Raising a lower bound one Pauli string at a time: two C–H σ bonds and one C–Se σ bond of methaneselenol with its C–Se–H6 angle at 125°

Methaneselenol (CH₄Se, SMILES C[SeH]), with its C–Se–H6 angle set to 125°. Bond lengths in Å: C–Se 1.96; C–H3, C–H5 1.09. We keep 6 electrons in 6 atom-centred combinations of RHF/def2-SVP orbitals, and freeze the other 38. They are 1 = sp(C→H3), 2 = s(H3), 3 = sp(C→H5), 4 = s(H5), 5 = sp(C→Se), 6 = sp(Se→C).

We keep only the states in which each of the orbital pairs (1, 2), (3, 4) and (5, 6) holds one up and one down electron. Each electron is then a qubit, which is 0 in the first orbital of its pair and 1 in the second. Qubits 1, 2 and 3 are the pairs' up electrons, and 4, 5 and 6 their down electrons. Leaving out states can only raise the energy, so a lower bound for these qubits is not one for the whole active space. In Pauli strings, with rounded coefficients in millihartree and without its constant or any very small terms, H is defined as the average of this sum and its image under the exchange of qubits 1 ↔ 4, 2 ↔ 5 and 3 ↔ 6:
−842 X1 − 82 Z1 − 842 X2 − 82 Z2 − 596 X3 + 46 Z3 + 3 X1X2 − 9 X1Z2 − 9 Z1X2 + 50 Z1Z2 + 2 X1X3 − 11 X1Z3 − 6 Z1X3 + 62 Z1Z3 + 16 X1X4 − 25 X1Z4 + 150 Z1Z4 + 2 X1X5 − 14 X1Z5 − 14 Z1X5 + 77 Z1Z5 + 3 X1X6 − 14 X1Z6 − 11 Z1X6 + 88 Z1Z6 + 2 X2X3 − 11 X2Z3 − 6 Z2X3 + 62 Z2Z3 + 16 X2X5 − 25 X2Z5 + 150 Z2Z5 + 3 X2X6 − 14 X2Z6 − 11 Z2X6 + 88 Z2Z6 + 15 X3X6 − 16 X3Z6 + 121 Z3Z6

E₀ is the lowest eigenvalue of this H. Its energy is linear in the moments, the expectation values of Pauli strings. As H is real, we can take the state to be real, so that strings with an odd number of Y's have moment zero. We also average the state over the exchange, so that a string and its image have the same moment. Minimizing ⟨H⟩ over all values of the moments that meet a chosen set of necessary conditions is a semidefinite program, and gives a lower bound (the moment or sum-of-squares hierarchy, or bootstrap).

The conditions that we impose are:
- Box bounds: every moment is within ±1.
- The square O†O has ⟨O†O⟩ ≥ 0 for every real combination O of the operators in a chosen basis, so that their moment matrix ⟨A†B⟩ is positive semidefinite. The basis can hold 1 and any string on one or two qubits, times i if it has an odd number of Y's. Products follow from X² = Y² = Z² = 1, XY = iZ, YZ = iX and ZX = iY. A moment enters the program when it first appears in H or in a condition, so a larger basis can bring new unknowns. So we test a candidate on the known part of its matrix, leaving out the operators whose products with it are new moments.

This H is small enough to diagonalize, so we do that first. To make a trial state, we take the main kets of the exact lowest state, and optimize and round their amplitudes. This trial state, which we don't normalize, gives an upper bound. Its kets give the qubits in order, with Z = 1 on 0 and Z = −1 on 1.
ψ = 20|111000⟩ + 20|000111⟩ + 18|101000⟩ + 18|011000⟩ + 18|001100⟩ + 18|011100⟩ + 18|001010⟩ + 18|101010⟩ + 18|001110⟩ + 18|100001⟩ + 18|010001⟩ + 18|110001⟩ + 18|000101⟩ + 18|010101⟩ + 18|000011⟩ + 18|100011⟩ + 16|110000⟩ + 16|001000⟩ + 16|000110⟩ + 16|000001⟩ + 16|001001⟩ + 16|101001⟩ + 16|011001⟩ + 16|111001⟩ + 16|001101⟩ + 16|001011⟩ + 16|001111⟩ + 15|010100⟩ + 15|100010⟩ + 15|011101⟩ + 15|101011⟩ + 14|100000⟩ + 14|010000⟩ + 14|000100⟩ + 14|101100⟩ + 14|111100⟩ + 14|000010⟩ + 14|011010⟩ + 14|111010⟩ + 14|100101⟩ + 14|010011⟩ + 14|100111⟩ + 14|010111⟩ + 13|101110⟩ + 13|011110⟩ + 13|110101⟩ + 13|110011⟩ + 12|000000⟩ + 12|100100⟩ + 12|110100⟩ + 12|010010⟩ + 12|110010⟩ + 12|100110⟩ + 12|010110⟩ + 11|101101⟩ + 11|011011⟩ + 10|111101⟩ + 10|111011⟩ + 10|101111⟩ + 10|011111⟩ + 9|110110⟩ + 9|111110⟩ + 9|110111⟩ + 6|111111⟩
Its energy is U ≈ −2280.403. By the gap we mean U minus the lower bound, and by a gain or loss a rise or fall of the lower bound. We also use E₀ to judge our progress and decide when to stop.

We start with these operators in the basis:
Basis: 1, X1, Z1, X2, Z2, X3, Z3, X4, Z4, X5, Z5, X6, Z6
The bound is then −2738.

At each step we look for single operators or small groups that would rule out the current minimizer, and shortlist them, mainly by cheap estimates that use ψ. We try each candidate by solving again, and keep the one that raises the bound most per operator. Those that we show or work through are picked afterwards: the winner, and a sample that favours large gains and violations. Choices are made before rounding, and ties or very near ties are broken arbitrarily. Gains, losses and computed bounds follow from the rounded gaps, so a very small gain or loss shows as zero. Moments, matrix entries, weights and other diagnostics are each rounded from unrounded values, so they can disagree in the last digits, or show as zero when small. Numbers are computed in floating point unless they are called proved. Proved bounds are rounded outwards, and the windows between them come from the printed numbers. By the minimizer we mean the optimal moments, taken near their analytic centre if they aren't unique.

The dual solution is a certificate: it writes ⟨H⟩ as the bound plus nonnegative terms, such as weighted squares. A term's slack is its value in ψ, so the slacks add up to the gap and show where the bound, or ψ, falls short. In a tight certificate, an operator's square can therefore have a large weight only if the operator nearly annihilates ψ. A certificate's split into squares isn't unique, so squares that we quote in different places can come from different splits. If a square averages to −v at the minimizer, forcing it up to zero should raise the bound by about kv²/2, where k is its stiffness. A new operator often gains more than that, since it allows other squares too. One extra solve gives the stiffness of every square: 1/k = gᵀ(∇²Φ)⁻¹g, where g is the gradient of that average with respect to the independent moments, and Φ = −μ Σ log det is the interior-point solver's barrier, summed over the blocks and scalar inequalities, at the central path's point with μ = gap/200. These estimates can be a poor guide, so we leave them out of a step's table, or its set of worked examples, if that has an estimate far above the gap.

Step 1. The gap is 458. We try 29 candidates, and show 7.
(a) The minimizer has ⟨Z2Z5⟩ = −0.97 (−0.15 in ψ) and ⟨X1X2⟩ = 1. For O = X2 − 0.7 X1 − 0.7 iY2Z5,
⟨O†O⟩ = 1.98 − 1.4⟨X1X2⟩ + 1.4⟨Z2Z5⟩ = 1.98 − 1.40 − 1.36 = −0.78, against 0.43 in ψ.
Adding iY2Z5 would bring in the new moment ⟨Y2Y5⟩, and give the enlarged matrix the lowest eigenvalue −0.55, whose eigenvector's square has stiffness 5500, which suggests a gain of 832, except that a gain can't exceed the gap. It gains 138.
(b) The minimizer has ⟨Z1Z2⟩ = 1 (0.01 in ψ) and ⟨X1⟩ = 0.99. For O = Z1 − 0.7 iY1 − 0.7 Z2,
⟨O†O⟩ = 1.98 − 1.4⟨X1⟩ − 1.4⟨Z1Z2⟩ = 1.98 − 1.39 − 1.40 = −0.81, against 0.60 in ψ.
Adding iY1 would give eigenvalue −0.55 and stiffness 550, so we expect 83. It gains 187.
Gains from other candidates: iY2 → 187; iY4 → 187; iY1X2 → 163; iY1X3 → 158; iY4X6 → 158.
We keep iY1. To see why iY1 and Z1 go together, note that iY1|011000⟩ = Z1|111000⟩. These kets have amplitudes 18 and 20 in ψ, so they cancel in iY1 − 0.9 Z1. Its square averages to 0.054 in ψ, against 1.0 for iY1 alone. The new certificate has iY1 in the square of Z1 − 0.99 iY1 + 0.19 Z4 − 0.13 X1 + …, with weight 394, and its cross terms with iY1 supply −776 of the coefficient −842 of ⟨X1⟩ in ⟨H⟩.

Step 2. The gap is 270.6. We try 29 candidates, and show 12.
Terms with most slack, taking at most one from each block: the square of Z5 + 0.99 Z2 + 0.59 Z6 + 0.58 Z3 + … with weight 68 has 139.
(a) The minimizer has ⟨Z2Z6⟩ = −0.99 (−0.04 in ψ) and ⟨X2X3⟩ = 0.99. For O = Z2 + 0.7 Z6 − 0.7 iY2X3,
⟨O†O⟩ = 1.98 + 1.4⟨Z2Z6⟩ − 1.4⟨X2X3⟩ = 1.98 − 1.39 − 1.39 = −0.80, against 0.58 in ψ.
Adding iY2X3 would bring in the new moments ⟨Y2Y3⟩ and ⟨Y1Y2X3⟩, and give eigenvalue −0.48 and stiffness 2500, so we expect 288, except that a gain can't exceed the gap. It gains 138.8.
(b) The minimizer has ⟨Z2Z3⟩ = 0.99 (−0.01 in ψ) and ⟨X2⟩ = 0.99. For O = Z2 − 0.7 iY2 − 0.7 Z3,
⟨O†O⟩ = 1.98 − 1.4⟨X2⟩ − 1.4⟨Z2Z3⟩ = 1.98 − 1.39 − 1.39 = −0.80, against 0.63 in ψ.
Adding iY2 would bring in the new moment ⟨Y1Y2⟩, and give eigenvalue −0.51 and stiffness 930, so we expect 121. It gains 162.4.
Gains from other candidates: iY5 → 162.4; iX1Y4 and iY1X4 → 1.1; iY2Z5 → 133.0; iZ2Y5 → 133.0; iY2X6 → 128.3; iY3Z6 → 103.6; Z3X6 → 103.6; iZ3Y6 → 103.6; X5X6 and Y5Y6 → 26.9; iY5X6 → 138.8.
We keep iY2. Note that iY2|101000⟩ = Z2|111000⟩. These kets have amplitudes 18 and 20 in ψ, so they cancel in iY2 − 0.9 Z2. Its square averages to 0.054 in ψ, against 1.0 for iY2 alone. The new certificate has iY2 in the square of Z2 − 0.99 iY2 + 0.19 Z5 − 0.11 X2 + …, with weight 394, and its cross terms with iY2 supply −777 of the coefficient −842 of ⟨X2⟩ in ⟨H⟩.

Step 3. The gap is 108.2. We try 29 candidates, and show 8.
Terms with most slack: the square of Z6 + 0.98 Z3 + 0.25 Z1 + 0.25 Z2 + … with weight 61 has 94.
(a) The minimizer has ⟨Z3Z6⟩ = −1 (−0.18 in ψ) and ⟨X3⟩ = 1. For O = Z6 + 0.7 Z3 − 0.7 X3Z6,
⟨O†O⟩ = 1.98 + 1.4⟨Z3Z6⟩ − 1.4⟨X3⟩ = 1.98 − 1.40 − 1.40 = −0.82, against 0.36 in ψ.
Adding X3Z6 would bring in 8 new moments. It gains 99.7.
(b) For O = Z3 − 0.7 iY3 + 0.7 Z6,
⟨O†O⟩ = 1.98 − 1.4⟨X3⟩ + 1.4⟨Z3Z6⟩ = 1.98 − 1.40 − 1.40 = −0.82, against 0.36 in ψ.
Adding iY3 would bring in the new moments ⟨Y1Y3⟩ and ⟨Y2Y3⟩. It gains 103.8.
Gains from other candidates: X2X6, X3X6 and Y3Y6 → 100.4; iY3X4 → 71.4; iY3Z6 → 100.2; Z3X6 → 99.7; iZ3Y6 → 100.2; Z3Z6 → 101.4.
We keep iY3. Note that iY3|110000⟩ = Z3|111000⟩. These kets have amplitudes 16 and 20 in ψ, so they cancel in iY3 − 0.8 Z3. Its square averages to 0.070 in ψ, against 1.0 for iY3 alone. The new certificate has iY3 in the square of Z3 − 0.97 iY3 + 0.22 Z6 + 0.08 + …, with weight 273, and its cross terms with iY3 supply −531 of the coefficient −596 of ⟨X3⟩ in ⟨H⟩.

Step 4. The gap is 4.37. We try 30 candidates, and show 8.
Terms with most slack: the square of X3 + 0.98 X6 + 0.86 Z1 − 4.81 + … with weight 3.8 has 1.2.
The minimizer has ⟨X3X6⟩ = 0.90 (0.99 in ψ; coefficient 15 in ⟨H⟩, counting every term with this moment), ⟨X3⟩ = 0.974 and ⟨Z3Z6⟩ = −0.21. For O = Z3 − 0.5 iY3 − 0.5 Z3X6 + 0.2 Z6,
⟨O†O⟩ = 1.54 − 2⟨X3⟩ + 0.4⟨Z3Z6⟩ + 0.5⟨X3X6⟩ = 1.540 − 1.948 − 0.084 + 0.450 = −0.042, against 0.0042 in ψ.
Adding Z3X6 would bring in 8 new moments, and give eigenvalue −0.029 and stiffness 7700, so we expect 3.2. It gains 1.22.
Gains from other candidates: X1X4 → 0.86; iX1Y4 → 0.10; Z1Z4 → 0.98; iY2Z5 → 0.04; iZ2Y5 → 0.60; X3X6 → 0.74; iX3Y6 and X3Z6 → 1.30.
We keep Z3X6. Note that Z3X6|111001⟩ = Z3|111000⟩. These kets have amplitudes 16 and 20 in ψ, so they cancel in Z3X6 − 0.8 Z3. Its square averages to 0.070 in ψ, against 1.0 for Z3X6 alone. The new certificate has Z3X6 in the square of Z3 − 0.54 iY3 − 0.45 Z3X6 + 0.19 Z6 + …, with weight 32.

Step 5. The gap is 3.15. We try 29 candidates, and show 8.
Terms with most slack: the square of Z3 − 0.92 iY3 + 0.77 X4 − 3.22 + … with weight 6.1 has 1.1.
The off-diagonal moments that lower the minimizer's energy most, relative to ψ, are ⟨X1X4⟩ = 0.91 (0.98 in ψ; coefficient 16 in ⟨H⟩), ⟨X2X5⟩ = 0.91 (0.98 in ψ; coefficient 16 in ⟨H⟩) and ⟨X3X6⟩ = 0.986 (0.995 in ψ; coefficient 15 in ⟨H⟩).
add | lowest eigenvector of the enlarged matrix | eigenvalue −v | eigenvector's square in ψ | k | kv²/2 | gain
Z1X4 | 0.8 Z1 − 0.4 iY1 − 0.4 Z1X4 + 0.2 + … | −0.020 | 0.0027 | 14000 | 2.8 | 0.86
Z1Z4 | 0.4 X4 + 0.4 X1 − 0.1 Z1Z4 − 0.8 + … | −0.022 | 0.0025 | 13000 | 3.1 | 0.89
iX2Y4 | 0.6 Z4 − 0.5 iX2Y4 + 0.5 Z3X6 − 0.4 Z3 + … | −0.037 | 0.017 | 100 | 0.07 | 0.08
X2X5 | 0.5 X2X5 − 0.5 X2 − 0.5 X5 + 0.5 + … | −0.041 | 0.027 | 3700 | 3.1 | 0.78
Z2X5 | 0.8 Z2 − 0.4 iY2 − 0.4 Z2X5 + 0.2 + … | −0.020 | 0.0027 | 14000 | 2.8 | 0.86
X4X5 | 0.5 X4 + 0.5 X5 − 0.5 X4X5 − 0.5 + … | −0.038 | 0.0011 | 190 | 0.14 | 0.06
Z4X6 | 0.6 Z3 − 0.5 Z3X6 + 0.5 Z4X6 − 0.5 Z4 + … | −0.051 | 0.0083 | 30 | 0.04 | 0.03
Z5X6 | 0.6 Z3 − 0.5 Z3X6 + 0.5 Z5X6 − 0.5 Z5 + … | −0.051 | 0.0083 | 30 | 0.04 | 0.03
We keep Z1Z4.

Step 6. The gap is 2.255. We try 29 candidates, and show 8.
add | eigenvector | −v | in ψ | k | kv²/2 | gain
iY6 | 0.5 Z3X6 − 0.5 iY6 + 0.4 Z6 − 0.4 Z3 + … | −0.0025 | 0.0043 | 23000 | 0.072 | 0.129
iX1Y3 | 0.8 iY3 − 0.5 Z3 − 0.3 iX1Y3 − 0.1 Z6 + … | −0.0084 | 0.0039 | 3900 | 0.14 | 0.088
iX1Y4, X1Z4, iY1X6 | 0.6 X1Z4 − 0.5 iY1X6 + 0.4 iY1 − 0.3 iX1Y4 + … | −0.11 | 0.015 | 47 | 0.28 | 0.178
iY1Z4 | 0.6 Z1Z4 − 0.5 iY1Z4 + 0.4 X6 + 0.4 X3 + … | −0.14 | 0.031 | 24 | 0.24 | 0.115
iZ1Y4 | 0.6 Z1Z4 − 0.5 iZ1Y4 + 0.4 X3 + 0.4 X6 + … | −0.14 | 0.031 | 24 | 0.24 | 0.082
X2X5 | 0.5 X2X5 − 0.5 X2 − 0.5 X5 + 0.5 + … | −0.041 | 0.027 | 4200 | 3.5 | 0.788
Z2Z5 | 0.4 X5 + 0.4 X2 − 0.1 Z2Z5 − 0.8 + … | −0.022 | 0.0025 | 13000 | 3.1 | 0.897
iY3Z6 | 0.9 X3 − 0.3 X2 + 0.2 Z1Z4 − 0.2 iY3Z6 + … | −0.027 | 0.034 | 150 | 0.055 | 0.053
We keep Z2Z5.

Step 7. The gap is 1.358. We try 29 candidates, and show 10.
(a) The minimizer has ⟨Z1Z2Z4Z5⟩ = 0.97 (0.02 in ψ) and ⟨X1⟩ = 0.98. For O = Z1Z4 − 0.7 iZ1Y4 − 0.7 Z2Z5,
⟨O†O⟩ = 1.98 − 1.4⟨X1⟩ − 1.4⟨Z1Z2Z4Z5⟩ = 1.98 − 1.37 − 1.36 = −0.75, against 0.58 in ψ.
Adding iZ1Y4 would bring in the new moments ⟨Y1Y4⟩, ⟨Z1Y2Y4⟩ and ⟨Z1Y3Y4⟩, and give eigenvalue −0.41 and stiffness 0.14, so we expect 0.012. It gains 0.054.
(b) The minimizer has ⟨Z1X3Z6⟩ = −0.115 (−0.04 in ψ; coefficient 0 in ⟨H⟩), ⟨X1⟩ = 0.975, ⟨X3⟩ = 0.977 and ⟨Z1Z6⟩ = −0.050. For O = iY1 − Z1 − X3Z6 + 0.9 Z6,
⟨O†O⟩ = 3.81 − 2⟨X1⟩ + 2⟨Z1X3Z6⟩ − 1.8⟨Z1Z6⟩ − 1.8⟨X3⟩ = 3.810 − 1.950 − 0.230 + 0.090 − 1.759 = −0.039, against 0.080 in ψ.
Adding X3Z6 would bring in the new moment ⟨Y3Y6⟩, and give eigenvalue −0.043 and stiffness 600, so we expect 0.55. It gains 0.147.
Gains from other candidates: X1X3 → 0.044; X1Z5 → 0.017; iY1X5, X2Z4 and X3Z4 → 0.088; iZ2Y5 → 0.054; X3Z4 → 0.079; X3Z5 → 0.079; iY3Z6 → 0.088; Z4X6 → 0.077.
We keep X3Z6. The new certificate has X3Z6 in the square of iY3 − 0.98 Z3 − 0.19 X3Z6 − 0.05 Z4 + …, with weight 243.

Step 8. The gap is 1.211. We try 30 candidates, and show 11.
Terms with most slack: the square of Z1 + Z2 − 0.94 iY1 − 0.94 iY2 + … with weight 142 has 0.37.
(a) The minimizer has ⟨X1Z2Z5⟩ = 0.01 (−0.15 in ψ; coefficient 0 in ⟨H⟩), ⟨X1⟩ = 0.98, ⟨X2⟩ = 0.98 and ⟨Z2Z5⟩ = −0.16. For O = Z2 + Z5 − 0.9 iY2 − 0.9 X1Z5,
⟨O†O⟩ = 3.62 + 2⟨Z2Z5⟩ − 1.8⟨X2⟩ − 1.8⟨X1Z2Z5⟩ − 1.8⟨X1⟩ = 3.62 − 0.32 − 1.76 − 0.02 − 1.76 = −0.24, against 0.069 in ψ.
Adding X1Z5 would bring in 9 new moments, and give eigenvalue −0.069 and stiffness 10, so we expect 0.024. It gains 0.019.
(b) The minimizer has ⟨Z1Z2Z4Z5⟩ = 0.97 (0.02 in ψ). For O = Z1Z4 − 0.7 iZ1Y4 − 0.7 Z2Z5,
⟨O†O⟩ = 1.98 − 1.4⟨X1⟩ − 1.4⟨Z1Z2Z4Z5⟩ = 1.98 − 1.37 − 1.36 = −0.75, against 0.58 in ψ.
Adding iZ1Y4 would bring in the new moments ⟨Y1Y4⟩, ⟨Z1Y2Y4⟩ and ⟨Z1Y3Y4⟩, and give eigenvalue −0.41 and stiffness 0.15, so we expect 0.013. It gains 0.057.
Gains from other candidates: X1Z3 → 0.035; iY1Z4 → 0.088; X2Z4, X3Z4 and Z4X6 → 0.063; iY2Z5 → 0.088; iZ2Y5 → 0.057; iY3X4 and Z3X4 → 0.053; Z3X4 → 0.035; iY3Z6 → 0.105; iZ3Y6 → 0.107.
We keep iZ3Y6.

Step 9. The gap is 1.104. We try 32 candidates, and show 11.
(a) The minimizer has ⟨Z1Z2Z4Z5⟩ = −0.57 (0.02 in ψ) and ⟨X1⟩ = 0.98. For O = Z1Z4 − 0.9 iY1Z4 + 0.5 Z2Z5,
⟨O†O⟩ = 2.06 − 1.8⟨X1⟩ + ⟨Z1Z2Z4Z5⟩ = 2.06 − 1.76 − 0.57 = −0.27, against 0.33 in ψ.
Adding iY1Z4 would bring in 4 new moments, and give eigenvalue −0.18 and stiffness 0.25, so we expect 0.004. It gains 0.046.
(b) The minimizer has ⟨X2⟩ = 0.98. For O = Z2Z5 − 0.9 iZ2Y5 + 0.5 Z1Z4,
⟨O†O⟩ = 2.06 − 1.8⟨X2⟩ + ⟨Z1Z2Z4Z5⟩ = 2.06 − 1.76 − 0.57 = −0.27, against 0.33 in ψ.
Adding iZ2Y5 would bring in 4 new moments, and give eigenvalue −0.18 and stiffness 0.25, so we expect 0.004. It gains 0.016.
Gains from other candidates: iY6 → 0.039; X1X2 → 0.010; iX1Y2 → 0.013; iY1X2 → 0.013; iZ1Y4 → 0.016; X1Z5 → 0.005; X2Z4 → 0.005; iY2Z5 → 0.046; iX3Y6 → 0.040.
We keep iY1Z4.

Step 10. The gap is 1.058. We try 29 candidates, and show 10.
The minimizer has ⟨Z2X3Z5⟩ = −0.215 (−0.15 in ψ; coefficient 0 in ⟨H⟩), ⟨X1Z2Z5⟩ = −0.127 (−0.150 in ψ; coefficient 0 in ⟨H⟩), ⟨X2⟩ = 0.976 and ⟨X1X6⟩ = 0.953. For O = iY2Z5 − Z2Z5 − 0.7 X6 + 0.6 X1,
⟨O†O⟩ = 2.85 − 2⟨X2⟩ + 1.4⟨Z2X3Z5⟩ − 1.2⟨X1Z2Z5⟩ − 0.84⟨X1X6⟩ = 2.850 − 1.952 − 0.301 + 0.152 − 0.801 = −0.052, against 0.059 in ψ.
Adding iY2Z5 would bring in 5 new moments, and give eigenvalue −0.039 and stiffness 31, so we expect 0.024. It gains 0.053.
Gains from other candidates: iY6 → 0.035; X1X4 → 0.043; X2X3 → 0.018; iZ2Y5 → 0.025; iY2X6 → 0.006; X3X5 → 0.019; X3Z5 → 0.031; iX3Y6 → 0.040; X5X6 → 0.018.
We keep iY2Z5.

Step 11. The gap is 1.005. We try 30 candidates, and show 6.
add | eigenvector | −v | in ψ | k | kv²/2 | gain
Z1Z3, Z3Z4, iY3Z6 | 0.6 X3 − 0.5 iY3Z6 + 0.5 iZ3Y6 − 0.4 X6 + … | −0.0032 | 0.0058 | 2800 | 0.014 | 0.017
X1X4 | 0.5 X1 + 0.5 X4 − 0.5 X1X4 − 0.5 + … | −0.0045 | 0.00022 | 8400 | 0.085 | 0.038
iY1X4 | 0.8 iY1 − 0.5 Z1 − 0.3 iY1X4 − 0.1 Z4 + … | −0.0010 | 0.00044 | 85000 | 0.043 | 0.043
X2X5 | 0.5 X2 + 0.5 X5 − 0.5 X2X5 − 0.5 + … | −0.0045 | 0.00022 | 8400 | 0.085 | 0.038
X3Z4 | 0.6 Z6 − 0.5 X3Z6 + 0.4 Z3 + 0.1 X3Z4 + … | −0.00081 | 0.0038 | 11000 | 0.004 | 0.004
iX3Y6 | 0.6 iY3 + 0.5 iX3Y6 − 0.5 X3Z6 − 0.4 Z3 + … | −0.0060 | 0.00056 | 7800 | 0.14 | 0.034
We keep iY1X4.

With 11 operators added, the bound is −2281.365 and the gap is 0.962. We stop here, because little is left to gain in this way.

Putting every allowed operator into the basis would leave a gap of 0.682.

To see which of the first 10 choices still matter, we take each out of the final basis in turn:
operators | gain when added | loss if removed now
iY1 | 187 | 3.10
iY2 | 162.4 | 4.84
iY3 | 103.8 | 3.45
Z3X6 | 1.22 | 1.323
Z1Z4 | 0.89 | 0.968
Z2Z5 | 0.897 | 0.963
X3Z6 | 0.147 | 0.123
iZ3Y6 | 0.107 | 0.020
iY1Z4 | 0.046 | 0.084
iY2Z5 | 0.053 | 0.048

A cheaper search takes the candidate with the highest score per operator at each step, without trying the others. Let −v be the lowest eigenvalue that the candidate's block would have at the minimizer, and s the average in ψ of that eigenvector's square. From the same start, each score picks up to 11 operators, and stops sooner if it finds no candidate that fits. These are its picks, and the gap after each:
By the violation v: iY1 → 270.6; iY3Z6 → 167.0; iY2Z5 → 76.1; iZ2Y6 → 53.0; iZ3Y6 → 16.01; iZ2Y5 → 15.02; iY2Z6 → 7.63; iX4Y6 → 7.19; X1X4 → 6.61; X1Z2 → 6.32; X1Z5 → 6.23.
By the relative violation v/(v + s): iY3Z6 → 351; iZ3Y6 → 350; X3Z6 → 350; iZ1Y4 → 251.3; Y1Y4 → 247.3; Z1X4 → 242.8; iZ2Y5 → 123.7; Y2Y5 → 119.6; Z2X5 → 115.4; X1X2 → 115.3; Z1Z6 → 92.3.
By their product v²/(v + s): iY3Z6 → 351; iY1 → 167.0; iY2Z5 → 76.1; iY2Z6 → 44.8; iY2Z3 and iZ2Y3 → 8.93; iZ3Y6 → 7.36; iZ2Y5 → 6.19; iX1Y3 → 5.93; X1X4 → 5.27; iY2 → 3.36.
The search above left 0.962 after 11 operators.

The sum-of-squares certificate for the conditions that we chose, rounded to rational numbers and verified in exact arithmetic, proves E₀ ≥ −2281.365. These are some of its main squares:
weight | operator | slack
409 | iY1 − 0.99 Z1 − 0.18 Z4 + 0.13 X1 + … | 0.28
394 | Z2 − iY2 − 0.18 X2 + 0.17 Z5 + … | 0.30
290 | Z3 − 0.98 iY3 + 0.15 X3Z6 + 0.05 Z4 + … | 0.26
3.5 | X5 + 0.74 X2 − 0.72 Z2Z5 − 2 + … | 0.06
1.8 | Z1Z4 − 0.85 iY1Z4 − 0.84 X4 + 0.51 + … | 0.02
1.7 | X3Z6 − iY3 − 0.98 Z6 + 0.82 Z3X6 + … | 0.03
Note that Z1|011000⟩ = iY1|111000⟩. These kets have amplitudes 18 and 20 in ψ, so they cancel in Z1 − 0.9 iY1. Its square averages to 0.054 in ψ, against 1.0 for Z1 alone.

With the trial state, we have proved −2281.365 ≤ E₀ ≤ −2280.403, a window of 0.962. Our earlier diagonalization gave E₀ ≈ −2281.085, so the lower bound is off by 0.280 and the upper by 0.682.